Rydberg blockade on a 14-site patch of the square lattice, at detuning Δ = 2

14 atoms sit on a square grid of spacing 1 (dots are empty):
  1  2  3  4  5
  .  6  7  8  .
  .  9 10 11  .
  . 12 13 14  .
A radius of 1.6 blockades 33 pairs. No such pair may be doubly excited. In units of half the Rabi frequency, H = −Σ σˣᵢ − Δk on the allowed configurations, where k counts excited atoms and Δ = 2. Bound the lowest energy E₀.

Bounds, including those on Hψ/ψ, ⟨k⟩ and the cliques' levels, are rounded outwards (lower ones down, upper ones up). Widths come from the printed bounds.

Keeping the blockade only inside the cliques {1,2,6}, {3,4,7,8}, {5}, {9,12}, {10,11,13,14} enlarges the space, which can only lower the energy. Each clique is then a superatom whose drive grows as √size, with lowest level −(2 + √(4 + 4×4))/2 > −3.237, −(2 + √(4 + 4×3))/2 = −3, −(2 + √(4 + 4×2))/2 > −2.733 and −(2 + √(4 + 4×1))/2 > −2.415, so E₀ ≥ −2×3.237 − 3 − 2.733 − 2.415 = −14.622.

Off-diagonal elements are ≤ 0, so E₀ ≥ min Hψ/ψ for any ψ > 0 (Barta). The N(k) configurations with k excitations leave at most F(k) atoms free to be excited. Take ψ = 1ᵏ. Then Hψ/ψ (last column) is lowest for an excited set that leaves the most free:
k | N | such a set | its free atoms | F | −k − 2k − F ≥
0 | 1 | {} | {1…14} | 14 | −14
1 | 14 | {1} | {3,4,5,7…14} | 11 | −14
2 | 58 | {1,5} | {3,7,9…14} | 8 | −14
3 | 88 | {1,3,5} | {9…14} | 6 | −15
4 | 44 | {1,3,5,9} | {11,14} | 2 | −14
5 | 5 | {1,3,5,9,11} | {} | 0 | −15
So this ψ gives E₀ ≥ −15.00. From above, ψ = 1.9ᵏ weights the rows by N×3.61ᵏ ≈ 1, 50.5, 756, 4140, 7473, 3066. The unrounded weights give ⟨k⟩ ≥ 3.82294, so E₀ ≤ −(2 + 2/1.9)⟨k⟩ ≤ −11.67.

Now let ψ be any function of k. Barta gives E₀ ≥ −14.48 if every ratio r(k) = ψ(k+1)/ψ(k) has F(k)r(k) ≤ 14.48 − 2k − k/r(k−1). Rounding each down:
  r(0) = 14.48/14 → 1.034
  r(1) = (14.48 − 2 − 1/1.034)/11 → 1.046
  r(2) = (14.48 − 4 − 2/1.046)/8 → 1.07
  r(3) = (14.48 − 6 − 3/1.07)/6 → 0.946
  r(4) = (14.48 − 8 − 4/0.946)/2 → 1.125
and finally 14.48 − 10 − 5/1.125 ≈ 0.036 ≥ 0. This is a tridiagonal eigenproblem with squared off-diagonals (k+1)F(k) = 14, 22, 24, 24, 10. Rayleigh's upper bound replaces F(k) by its mean (k+1)N(k+1)/N(k), giving 14, 2²×58/14 ≈ 16.6, 3²×88/58 ≈ 13.7, 4²×44/88 ≈ 8.00, 5²×5/44 ≈ 2.84.

Or each excited atom brings its own factor:
atoms | neighbours | factor | true occupation ≈
1, 5 | 1: {2,6} | 1.74 | 0.83
12, 14 | 12: {9,10,13} | 1.26 | 0.48
2, 4 | 2: {1,3,6,7} | 0.51 | 0.01
3 | 3: {2,4,6,7,8} | 1.24 | 0.71
9, 11 | 9: {6,7,10,12,13} | 1.26 | 0.29
13 | 13: {9,10,11,12,14} | 0.28 | 0.005
6, 8 | 6: {1,2,3,7,9,10} | 0.5 | 0.003
7 | 7: {2,3,4,6,8,9,10,11} | 1.22 | 0.08
10 | 10: {6,7,8,9,11,12,13,14} | 0.28 | 0.004
Of the 210 configurations, none is worse than the first of these three:
  {6,8,12,14} excited, none free: −8 − 2/0.5 − 2/1.26 ≥ −13.588
  {6,8,13} excited, none free: −6 − 2/0.5 − 1/0.28 ≥ −13.572
  none excited, all free: −2×1.74 − 2×0.51 − 1.24 − 2×0.5 − 1.22 − 4×1.26 − 2×0.28 ≥ −13.560
So E₀ ≥ −13.588, against −15.00 with one factor.

Barta's and Rayleigh's bounds, each optimized separately, with parameters counted after symmetry and widths relative to the 2.8354 that driving provably gains below −10:
  ψ(k), from the two tridiagonal eigenvalues (5 parameters): [−14.4714, −11.8280], 93%
  a factor per excited atom (9 parameters): [−13.5514, −12.8120], 26%
  × a function of k (13 parameters): [−13.3448, −12.8143], 19%
  × a factor per free atom (20 parameters, 0.1 s): [−12.9621, −12.8325], 4.6%
  × pair factors at distance 2 in the blockade graph (37 parameters, 0.1 s): [−12.9046, −12.8340], 2.5%
  eigenvector (all 210 configurations): [−12.8355, −12.8354]

Elsewhere ψ(k) gives [−3.02, −2.76] at Δ = −4, [−8.28, −6.48] at Δ = 0 and [−100.51, −100.14] at Δ = 20. For large Δ the ends approach −5Δ − 10/Δ and −5Δ − 2.84/Δ.